Casimir inequalities for a spin-(½, 3/2) Heisenberg strip with two sites, one triangle and five squares per cell

Each cell n ∈ ℤ has spins aₙ and bₙ of lengths ½ and 3/2 (ħ = 1), and

H = Σₙ [2 aₙ·aₙ₊₁ + 3 (aₙ·bₙ₊₁ + bₙ·aₙ₊₂ + aₙ·aₙ₊₂ + bₙ·bₙ₊₁)].

Bound the ground-state energy per cell, e, in exact rationals by adding angular momenta.

Bounds and percentage ranges are rounded outwards (lower ends down, upper ends up), but a fraction's decimal after ≈ is rounded to the nearest. The gap and percentages come from the printed bounds.

Averaged over n, let x = ⟨aₙ·aₙ₊₁⟩, y = ⟨aₙ·bₙ₊₁ + bₙ·aₙ₊₂⟩/2, z = ⟨aₙ·aₙ₊₂⟩ and u = ⟨bₙ·bₙ₊₁⟩, so that e = 2x + 6y + 3z + 3u. A block here is two groups of spins, with one coupling inside each and one between them. The pairs in a group of total length A add up to [A(A + 1) − Σs(s + 1)]/2, and groups of lengths A ≥ B have a scalar product in [−B(A + 1), AB]. A block's lowest level, averaged over its images under the lattice's symmetries, is a linear inequality on the means, and a linear program combines these.

Single bonds give x ≥ −3/4, y ≥ −5/4, z ≥ −3/4 and u ≥ −15/4, so e ≥ −3/2 − 15/2 − 9/4 − 45/4 = −45/2 = −22.5.

Blocks of three spins:
- (a₁ + a₂ + a₃)² ≥ 3/4 (spin ½ or more) puts its three pairs' sum at or above (3/4 − 3×3/4)/2, so 2x + z ≥ −3/4 (the last optimum had −9/4).
- a₃·(b₁ + b₄) ≥ −½×(3 + 1), so y ≥ −1 (was −5/4).
- a₃·(a₁ + b₁) ≥ −½×(2 + 1), so y + z ≥ −3/2 (was −2).
- b₂·(b₁ + b₃) ≥ −3/2×(3 + 1), so u ≥ −3 (was −15/4).
Then e = (2x + z) + 4y + 2(y + z) + 3u ≥ −3/4 − 4 − 3 − 9 = −67/4 = −16.75. An optimal point is x = −1/8, y = −1, z = −1/2, u = −3.

Blocks of four spins:
- a₃·(a₁ + b₁ + b₄) ≥ −½×(7/2 + 1), so 2y + z ≥ −9/4 (was −5/2).
- b₂·(a₁ + b₁ + b₃) ≥ −3/2×(7/2 + 1), so y + 2u ≥ −27/4 (was −7).
Then e = (2x + z) + (1/2)y + 2(2y + z) + (3/2)(y + 2u) ≥ −3/4 − 1/2 − 9/2 − 81/8 = −127/8 = −15.875. An optimal point is x = −1/4, y = −1, z = −1/4, u = −23/8.

Blocks of five spins:
- a₃·(a₁ + b₁ + b₄ + a₅) ≥ −½×(4 + 1), so y + z ≥ −5/4.
- b₂·(a₁ + b₁ + b₃ + a₄) ≥ −3/2×(4 + 1), so y + u ≥ −15/4 (was −31/8).
Then e = (2x + z) + (y + z) + (2y + z) + 3(y + u) ≥ −3/4 − 5/4 − 9/4 − 45/4 = −31/2 = −15.5. An optimal point is x = −1/4, y = −1, z = −1/4, u = −11/4. Such blocks of six gain nothing in x, y, z and u alone.

Bring in the uncoupled p = ⟨aₙ·bₙ + bₙ·aₙ₊₁⟩/2, which must cancel in the end:
- With a₁ + b₁ + b₂ + a₃ of length 0, 1, 2, 3 or 4, −2 a₂·(a₁ + b₁ + b₂ + a₃) + a₁·b₁ + a₁·b₂ + a₁·a₃ + b₁·b₂ + b₁·a₃ + b₂·a₃ is at least −9/2, −9/2, −7/2, −3/2 or 3/2, so −4x + 2y + z + u − 2p ≥ −9/2.
- With b₁ + a₂ + b₂ and a₁ + a₃ of lengths (½, 0), (½, 1), (3/2, 0), (3/2, 1), (5/2, 0), (5/2, 1), (7/2, 0) or (7/2, 1), 10 (a₁ + a₃)·(b₁ + a₂ + b₂) + 4 (b₁·a₂ + b₁·b₂ + a₂·b₂) + 19 a₁·a₃ is at least −117/4, −81/4, −93/4, −117/4, −53/4, −117/4, 3/4 or −101/4, so 20x + 20y + 19z + 4u + 28p ≥ −117/4.
- With b₁ + b₂ of length 0, 1, 2 or 3, −2 a₂·(b₁ + b₂) + b₁·b₂ is at least 0 − 15/4 = −15/4, −1 − 11/4 = −15/4, −2 − 3/4 = −11/4 or −3 + 9/4 = −3/4, so u − 4p ≥ −15/4.
Then e = (11/48)(−4x + 2y + z + u − 2p) + (7/48)(20x + 20y + 19z + 4u + 28p) + (43/32)y + (41/32)(y + u) + (29/32)(u − 4p) ≥ −33/32 − 273/64 − 43/32 − 615/128 − 435/128 = −475/32 ≈ −14.8438. An optimal point is x = −13/64, y = −1, z = −1/16, u = −11/4, p = 1/4.

Bring in the uncoupled q = ⟨bₙ·bₙ₊₂⟩, r = ⟨aₙ·bₙ₊₂ + bₙ·aₙ₊₃⟩/2 and t = ⟨aₙ·aₙ₊₃⟩, which must cancel in the end:
- With a₁ + b₁ + a₂ + b₂ + a₄ of length ½, 3/2, 5/2, 7/2 or 9/2, 5 a₃·(a₁ + b₁ + a₂ + b₂ + a₄) + a₁·b₁ + a₁·a₂ + a₁·b₂ + a₁·a₄ + b₁·a₂ + b₁·b₂ + b₁·a₄ + a₂·b₂ + a₂·a₄ + b₂·a₄ is at least −33/4, −37/4, −37/4, −33/4 or −25/4, so 11x + 7y + 6z + u + 8p + r + t ≥ −37/4.
- With a₁ + b₁ + a₃ and a₂ + b₃ of lengths (½, 1), (½, 2), (3/2, 1), (3/2, 2), (5/2, 1) or (5/2, 2), −12 (a₂ + b₃)·(a₁ + b₁ + a₃) + 8 (a₁·b₁ + a₁·a₃ + b₁·a₃) + 11 a₂·b₃ is at least −151/4, −87/4, −151/4, −135/4, −119/4 or −151/4, so −24x + 19y + 8z − 16p − 12q − 12r ≥ −151/4.
- With a₁ + b₁ + b₃ + a₄ of length 0, 1, 2, 3 or 4, 8 b₂·(a₁ + b₁ + b₃ + a₄) + 3 (a₁·b₁ + a₁·b₃ + a₁·a₄ + b₁·b₃ + b₁·a₄ + b₃·a₄) is at least −27/2, −61/2, −81/2, −87/2 or −87/2, so 16y + 16u + 6p + 3q + 6r + 3t ≥ −87/2.
- With a₁ + a₃ of length 0 or 1, −2 b₃·(a₁ + a₃) + 3 a₁·a₃ is at least 0 − 9/4 = −9/4 or −3 + 3/4 = −9/4, so 3z − 2p − 2r ≥ −9/4.
- With b₁ + b₂ of length 0, 1, 2 or 3, −4 a₂·(b₁ + b₂) + b₁·b₂ is at least 0 − 15/4 = −15/4, −2 − 11/4 = −19/4, −4 − 3/4 = −19/4 or −6 + 9/4 = −15/4, so u − 8p ≥ −19/4.
- With a₁ + b₁ of length 1 or 2, −4 a₄·(a₁ + b₁) + a₁·b₁ is at least −2 − 5/4 = −13/4 or −4 + 3/4 = −13/4, so p − 4r − 4t ≥ −13/4.
- a₁·a₄ ≤ ½×½, so t ≤ 1/4.
Then e = (5086/19009)(11x + 7y + 6z + u + 8p + r + t) + (747/19009)(−24x + 19y + 8z − 16p − 12q − 12r) + (16451/19009)y + (2988/19009)(16y + 16u + 6p + 3q + 6r + 3t) + (6845/19009)(3z − 2p − 2r) + (4133/19009)(u − 8p) + (90/19009)(p − 4r − 4t) − (13690/19009)t ≥ −94091/38018 − 112797/76036 − 16451/19009 − 129978/19009 − 61605/76036 − 78527/76036 − 585/38018 − 6845/38018 = −1041687/76036 ≈ −13.6999.

All two-group blocks of up to six among nine consecutive spins (ordered a₁, b₁, a₂, …), with 12 unknowns, give e ≥ −13.1076 from 11 inequalities, a separate certificate that is not printed. The uncoupled p, q, r and t were picked with hindsight, by trying subsets of the means in this program's certificate.

From above, take products of blocks in which two groups at full length are coupled to their least total spin. The projection theorem gives the moments, and a bond between blocks has their product. Periods of 1, 2, 3 and 4 cells were searched.
- Single spins, repeated every four cells: point a₁, b₁, b₃, a₄ up and a₂, b₂, a₃, b₄ down. Then x = (−2×1/4 + 2×1/4)/4 = 0, y = (−4×3/4 + 4×3/4)/8 = 0, z = −1/4 and u = −9/4, so e ≤ −15/2 = −7.5.
- Pairs, repeated every four cells: couple a₂ with a₄ to a singlet, so that ⟨a₂·a₄⟩ = −3/4; couple b₄ with a₃ to total spin 1, pointing down, so that ⟨a₃·b₄⟩ = −5/4, ⟨bᶻ₄⟩ = −5/4 and ⟨aᶻ₃⟩ = 1/4; likewise b₃ with a₅, pointing up; point b₁ up and b₂ down. Then x = 0, y = (2×3/8 + 4×0 − 2×5/4)/8 = −7/32, z = (−2×1/16 − 3/4 + 0)/4 = −7/32 and u = (−9/4 − 2×15/8 − 25/16)/4 = −121/64, so e ≤ −489/64 ≈ −7.6406.
- Up to four spins, repeated every two cells: couple a₁ + b₃ (spin 2) with a₂ + b₂ (spin 2) to a singlet, so that, for example, ⟨a₁·a₂⟩ = −3/8, ⟨a₁·b₂⟩ = −9/8 and ⟨b₂·b₃⟩ = −27/8. Then x = (−3/8 + 0)/2 = −3/16, y = (−2×9/8 + 2×0)/4 = −9/16, z = 0 and u = (0 − 27/8)/2 = −27/16, so e ≤ −141/16 = −8.8125.

Numerically, locally translation-invariant density matrices on 8 spins certify e ≥ −12.236 (2 s for the best cluster tried), and a matrix-product state of bond dimension 32 certifies e ≤ −11.654 (1 s). The gap between the rational bounds −13.1076 (from all two-group blocks) and −141/16 is 4.30, about 37% of |e| ≈ 11.654. By the numerical bounds, the rational lower bound's own error is 20 to 34% of that gap.

The matrix-product state has x = −0.206, y = −0.749, z = −0.021, u = −2.228, p = 0.250, q = 0.511, r = 0.539 and t = 0.131 (uncertified). Its excess over −1041687/76036, which includes its own error, is the sum of each inequality's slack times its multiplier:

inequality | slack | multiplier | product
11x + 7y + 6z + u + 8p + r + t ≥ −37/4 | 2.057 | 5086/19009 | 0.550
−24x + 19y + 8z − 16p − 12q − 12r ≥ −151/4 | 11.695 | 747/19009 | 0.460
y ≥ −1 | 0.251 | 16451/19009 | 0.217
16y + 16u + 6p + 3q + 6r + 3t ≥ −87/2 | 2.528 | 2988/19009 | 0.397
3z − 2p − 2r ≥ −9/4 | 0.609 | 6845/19009 | 0.219
u − 8p ≥ −19/4 | 0.522 | 4133/19009 | 0.113
p − 4r − 4t ≥ −13/4 | 0.820 | 90/19009 | 0.004
t ≤ 1/4 | 0.119 | 13690/19009 | 0.086

These products, from the rounded means, add up to 2.046.

With coupling J on the y, z and u bonds, e = 2x + 2Jy + Jz + Ju. Keep to coupled pairs. Other blocks then matter too:
- a₂·(a₁ + a₃) ≥ −½×(1 + 1), so x ≥ −1/2.
- a₂·(a₁ + a₃ + b₃) ≥ −½×(5/2 + 1), so 2x + y ≥ −7/4.
- a₃·(b₁ + a₂ + a₄ + b₄) ≥ −½×(4 + 1), so x + y ≥ −5/4.

J | optimal x, y, z, u | e ≥
0 to 2/3 | −1/2, −3/4, 1/4, −3 | −1 − (17/4)J
2/3 to 8 | −1/4, −1, −1/4, −11/4 | −1/2 − 5J